Free energy of the spin-½ transverse-field Ising antiferromagnet on the bilayer kagome lattice at T = 3

The infinite bilayer kagome lattice has sites A to F in each cell (x,y). The bonds are A–B, A–C, A–C(−1,0), A–E, A–E(0,−1), B–D, B–D(−1,0), B–F, B–F(0,−1), C–D, C–E, C–E(1,−1), D–F, D–F(1,−1), E–F and their translates, where a bare letter means cell 0. Each site has Pauli matrices X, Y, Z, and H is the sum of XᵢXⱼ over bonds and −4 Zᵢ over sites. Bound f = −T ln tr e^(−H/T) per site.

Bounds are rounded outwards (lower ones down, upper ones up). Gaps and their scale Δ come from the printed numbers, and Δ is rounded up.

Cover the lattice with copies of a tile of N sites. The product of their Gibbs states gives Nf ≤ −T ln tr e^(−H_tile/T) + ⟨cut bonds⟩ (Gibbs–Bogoliubov). For a lower bound, put bonds related by H's symmetries in one class, and divide each coupling in the tile by the share of its class that the tiles keep. H is then the mean of that tiling's symmetric images, and as f is concave in H, Nf is at least the scaled tile's free energy.

The tile 1 = A, 2 = B, 3 = C, 4 = D, 5 = E, 6 = F has the trace e^(8.18) + 2e^(6.13) + 2e^(5.40) + e^(5.10) + e^(4.57) + … ≈ 5499, and the cut bonds average zero, so f ≤ −4.3061. Scaling 1–3, 2–4, 1–5, 3–5, 2–6, 4–6 by 2 makes the trace e^(8.46) + 2e^(6.63) + 2e^(5.85) + e^(4.79) + 2e^(4.44) + … ≈ 7633, so f ≥ −4.4702.

Now order the sites by y, then x, then letter. Give each a shield, a few earlier sites, and let h be its bonds to earlier sites plus its field. By strong subadditivity, f is at least the mean over sites of ⟨h⟩ − T[S(site and shield) − S(shield)]. Each term alone is at least −T ln λmax(R), where R is e^(−h/T) traced over the site.
A has the earlier neighbours C(−1,0), E(0,−1), and R has eigenvalues 4.057 (×2), 4.665 (×2). Its shield then grows by E(1,−1), D(−1,0).
B has the earlier neighbours A, D(−1,0), F(0,−1), and R has eigenvalues 4.206 (×6), 5.483 (×2). Its shield then grows by F(1,−1).
C has the earlier neighbours A, E(1,−1), and R has eigenvalues 4.057 (×2), 4.665 (×2). Its shield then grows by B, F(1,−1).
D has the earlier neighbours C, B, F(1,−1), and R has eigenvalues 4.206 (×6), 5.483 (×2). Its shield then grows by F(2,−1).
E has the earlier neighbours C, A, and R has eigenvalues 4.057 (×2), 4.665 (×2). Its shield then grows by D, B.
F has the earlier neighbours E, D, B, and R has eigenvalues 4.206 (×6), 5.483 (×2). Its shield then grows by F(−1,0).
So −(1/2) ln(4.665 × 5.483 × 4.665 × 5.483 × 4.665 × 5.483) gives f ≥ −4.87. The Markov entropy decomposition instead minimizes that mean over density matrices that agree wherever their images under H's symmetries overlap, with shields grown to k sites. Its gap to the best tiling's f ≤ −4.3061 is given relative to Δ = 2.31, the most that the best lower bound lets f lie below −T ln 2.
k | unknown averages | f ≥ | gap/Δ | time
2 | 68 | −4.4139 | 4.7% | 0.3 s
3 | 154 | −4.3876 | 3.5% | 0.5 s
4 | 866 | −4.3808 | 3.2% | 4 s

These are some uncertified averages in the density matrices that attain those bounds, with a dash where none of them holds the sites.
average | k = 2 | k = 3 | k = 4
⟨XX⟩ on A, B | −0.225 | −0.197 | −0.182
⟨XX⟩ on A, C | −0.147 | −0.138 | −0.134
⟨Z⟩ on A | 0.811 | 0.821 | 0.825
⟨XX⟩ on A, E(1,−1) | 0.365 | 0.108 | 0.061
⟨XX⟩ on C(−1,0), E(1,−1) | – | −0.172 | −0.057
⟨XX⟩ on E(0,−1), E(1,−1) | – | −0.172 | −0.046
⟨XX⟩ on A, D(−1,0) | 0.231 | 0.105 | 0.062
⟨XX⟩ on E(1,−1), B | – | −0.339 | −0.150

With translations as the only lattice symmetry, k = 3 gives −4.4103. For comparison, the high-temperature series −T ln 2 − (37/4)T⁻¹ + (2/3)T⁻² + (271/8)T⁻³ is no bound. It is set beside the bounds on f here.
T | k = 3 ≥ | tiles ≤ | series
12 | −9.069 | −9.028 | −9.064
6 | −5.561 | −5.494 | −5.525
3 | −4.388 | −4.306 | −3.834
3/2 | −4.182 | −4.099 | 3.127
3/4 | −4.189 | −4.088 | 68.628